Bounds on BeH₃⁵⁺ (line, R = 0.8 bohr) carried over from other molecules

Two electrons move in the continuum around fixed nuclei: H(1), Be, H(2) and H(3) lie on a line in that order, with spacing R, where R = 0.8. In atomic units Ĥ = h₁ + h₂ + 1/r₁₂, with h = −∇²/2 − 1/r_H(1) − 4/r_Be − 1/r_H(2) − 1/r_H(3). Energies omit the nuclear repulsion, 1/0.8 + 2·4/0.8 + 1/1.6 + 4/1.6 + 1/2.4 ≈ 14.792. The point group is C∞v, of whose rotations about the z axis only multiples of 45° are used to sort the states. How well do certified results for other charges and sizes bound the energy E of its lowest singlet and triplet, with no new integral?

Bounds are rounded outwards (lower ones down, upper ones up), with L/κ and its weighted sum rounded down and the cost of missing charge up. Percentages come from the printed numbers.

Let another molecule have the certified lower bound L, and fit on some of these centres when enlarged κ times. Scaling gives κT − ΣZ/r + 1/r₁₂ ≥ L/κ with its charges Z, where T is the kinetic energy. From a library of solved molecules of comparable charge and size, a linear program picks some, with weights w that use no more repulsion than Ĥ has (Σw ≤ 1), and leave a share t = 1 − Σwκ ≥ 0 of T. If charges totalling z are missing once w is rounded down, they and tT are bounded like a hydrogenic atom, which costs z²/t for singlets and 5z²/(8t) for triplets. Then E is at least Σ wL/κ less that cost. Each row names a molecule, its charges and the centres that it is put on, and κ is the first two centres' distance here over that in the molecule (rounded up if irrational). The linear program is run with molecules of up to two, three and then four centres, and a run is left out if it closes under a tenth of the remaining gap to the direct upper bound below.

singlets of diatomics | L | κ | Z at H(1) | Z at Be | Z at H(2) | Z at H(3) | L/κ | w
LiHe³⁺ (3, 2) on Be, H(2) | −11.675 | 0.8/1 = 0.8 | 0 | 3 | 2 | 0 | −14.594 | 7/22
BeLi⁵⁺ (4, 3) on Be, H(1) | −22.042 | 0.8/0.8 = 1 | 3 | 4 | 0 | 0 | −22.042 | 1/3
BeLi⁵⁺ (4, 3) on Be, H(2) | −22.042 | 0.8/0.8 = 1 | 0 | 4 | 3 | 0 | −22.042 | 4/33
BeLi⁵⁺ (4, 3) on Be, H(3) | −18.705 | 1.6/1.25 = 1.28 | 0 | 4 | 0 | 3 | −14.614 | 3/44
CB⁹⁺ (6, 5) on Be, H(3) | −40.480 | 1.6/1.25 = 1.28 | 0 | 6 | 0 | 5 | −31.625 | 7/44
weighted sum |  | 1 | 1 | 4 | 1 | 1 | −20.6903 | 1

No charge is missing, so E ≥ −20.6903.

singlets of up to three centres | L | κ | Z at H(1) | Z at Be | Z at H(2) | Z at H(3) | L/κ | w
BeLiHe⁷⁺ (2, 4, 3) on H(1), Be, H(3) | −22.523 | 0.8/0.8 = 1 | 2 | 4 | 0 | 3 | −22.523 | 2/9
BeH₂⁴⁺ (1, 4, 1) on H(1), Be, H(2) | −18.637 | 0.8/0.8 = 1 | 1 | 4 | 1 | 0 | −18.637 | 1/3
BeLiHe⁷⁺ (3, 4, 2) on H(2), Be, H(1) | −26.506 | 0.8/0.8 = 1 | 2 | 4 | 3 | 0 | −26.506 | 1/9
BeH₂⁴⁺ (4, 1, 1) on Be, H(2), H(3) | −17.478 | 0.8/0.8 = 1 | 0 | 4 | 1 | 1 | −17.478 | 1/3
weighted sum |  | 1 | 1 | 4 | 1 | 1 | −19.9886 | 1

No charge is missing, so E ≥ −19.9886. From above, the library's best singlet trial function for this shape, that of LiHeH₂⁵⁺ (2, 1, 3, 1) on H(3), H(2), Be, H(1), with κ = 0.64, has T ≤ 7.222, 1/r₁₂ ≤ 1.542 and Σ1/r ≥ 0.834 at H(3), 1.702 at H(2), 5.313 at Be and 1.570 at H(1), so E ≤ 7.222/0.64² + (1.542 − 0.834 − 1.702 − 4·5.313 − 1.570)/0.64 ≤ −19.580.

triplets of diatomics | L | κ | Z at H(1) | Z at Be | Z at H(2) | Z at H(3) | L/κ | w
LiHe³⁺ (3, 2) on Be, H(1) | −9.863 | 0.8/1 = 0.8 | 2 | 3 | 0 | 0 | −12.329 | 0.051
LiHe³⁺ (3, 2) on Be, H(2) | −9.863 | 0.8/1 = 0.8 | 0 | 3 | 2 | 0 | −12.329 | 0.248
BeLi⁵⁺ (4, 3) on Be, H(1) | −19.152 | 0.8/0.8 = 1 | 3 | 4 | 0 | 0 | −19.152 | 0.248
BLi⁶⁺ (5, 3) on Be, H(3) | −21.731 | 1.6/1.5 = 16/15 | 0 | 5 | 0 | 3 | −20.373 | 0.333
BBe⁷⁺ (5, 4) on Be, H(2) | −32.201 | 0.8/0.6 = 4/3 | 0 | 5 | 4 | 0 | −24.151 | 0.087
B₂⁸⁺ (5, 5) on H(1), H(2) | −32.235 | 1.6/1.25 = 1.28 | 5 | 0 | 5 | 0 | −25.184 | 0.03
weighted sum |  | 0.9968 | 0.996 | 3.989 | 0.994 | 0.999 | −18.0770 | 0.997

With z = 0.004 + 0.011 + 0.006 + 0.001 and t = 0.0032, E ≥ −18.0770 − 0.0946 = −18.1716.

triplets of up to three centres | L | κ | Z at H(1) | Z at Be | Z at H(2) | Z at H(3) | L/κ | w
BeHeH⁵⁺ (1, 4, 2) on H(1), Be, H(3) | −13.931 | 0.8/1 = 0.8 | 1 | 4 | 0 | 2 | −17.414 | 0.14
LiHe₂⁵⁺ (2, 3, 2) on H(1), Be, H(3) | −11.614 | 0.8/1 = 0.8 | 2 | 3 | 0 | 2 | −14.518 | 0.239
BHeH⁶⁺ (2, 5, 1) on H(2), Be, H(1) | −24.540 | 0.8/0.6 = 4/3 | 1 | 5 | 2 | 0 | −18.405 | 0.38
LiH₂³⁺ (3, 1, 1) on Be, H(2), H(3) | −8.089 | 0.8/1.25 = 0.64 | 0 | 3 | 1 | 1 | −12.640 | 0.14
BeH₂⁴⁺ (4, 1, 1) on Be, H(2), H(3) | −13.590 | 0.8/0.8 = 1 | 0 | 4 | 1 | 1 | −13.590 | 0.098
weighted sum |  | 7481/7500 | 0.998 | 3.989 | 0.998 | 0.996 | −16.0031 | 0.997

With z = 0.002 + 0.011 + 0.002 + 0.004 and t = 19/7500, E ≥ −16.0031 − 0.0891 = −16.0922.

triplets of up to four centres | L | κ | Z at H(1) | Z at Be | Z at H(2) | Z at H(3) | L/κ | w
LiH₂³⁺ (1, 3, 1) on H(1), Be, H(3) | −7.559 | 0.8/1.25 = 0.64 | 1 | 3 | 0 | 1 | −11.811 | 0.263
CHeH⁷⁺ (2, 6, 1) on H(2), Be, H(1) | −32.983 | 0.8/0.5 = 1.6 | 1 | 6 | 2 | 0 | −20.615 | 0.263
CH₂⁶⁺ (6, 1, 1) on Be, H(2), H(3) | −27.125 | 0.8/0.6 = 4/3 | 0 | 6 | 1 | 1 | −20.344 | 0.01
CHeH⁷⁺ (6, 1, 2) on Be, H(2), H(3) | −31.037 | 0.8/0.5 = 1.6 | 0 | 6 | 1 | 2 | −19.399 | 0.126
HeH₃³⁺ (1, 2, 1, 1) on H(1), Be, H(2), H(3) | −5.637 | 0.8/1.5 = 8/15 | 1 | 2 | 1 | 1 | −10.570 | 0.2
LiHe₂H⁶⁺ (2, 3, 1, 2) on H(1), Be, H(2), H(3) | −12.168 | 0.8/1.25 = 0.64 | 2 | 3 | 1 | 2 | −19.013 | 0.136
weighted sum |  | 0.99776 | 0.998 | 3.991 | 0.998 | 0.997 | −15.8756 | 0.998

With z = 0.002 + 0.009 + 0.002 + 0.003 and t = 0.00224, E ≥ −15.8756 − 0.0715 = −15.9471. From above, the library's best triplet trial function for this shape, that of HeH₃³⁺ (1, 2, 1, 1) on H(1), Be, H(2), H(3), with κ = 8/15, has T ≤ 2.984, 1/r₁₂ ≤ 0.483 and Σ1/r ≥ 1.102 at H(1), 2.524 at Be, 1.791 at H(2) and 1.159 at H(3), so E ≤ 2.984/(8/15)² + (0.483 − 1.102 − 4·2.524 − 1.791 − 1.159)/(8/15) ≤ −15.131.

Solving this system directly shows the losses. In brackets is each bound's distance from the direct upper bound, relative to the ionization energy (the ion's ground energy, from a separate trial function, less this level's upper bound: −11.127 + 19.899 = 8.772 for ¹Σ⁺, −11.127 + 15.518 = 4.391 for ³Σ⁺):

spin | direct enclosure | direct, without electron repulsion | carried lower bounds | carried upper bound
singlet | [−19.8993781, −19.8993641] | −22.262 (27%) | −20.6903 (9.0%), −19.9886 (1.0%) | −19.580 (3.6%)
triplet | [−15.519218, −15.518675] | −16.519 (23%) | −18.1716 (60%), −16.0922 (13%), −15.9471 (9.8%) | −15.131 (8.8%)

The carried bounds alone put the triplet at least 3.6329 above the singlet.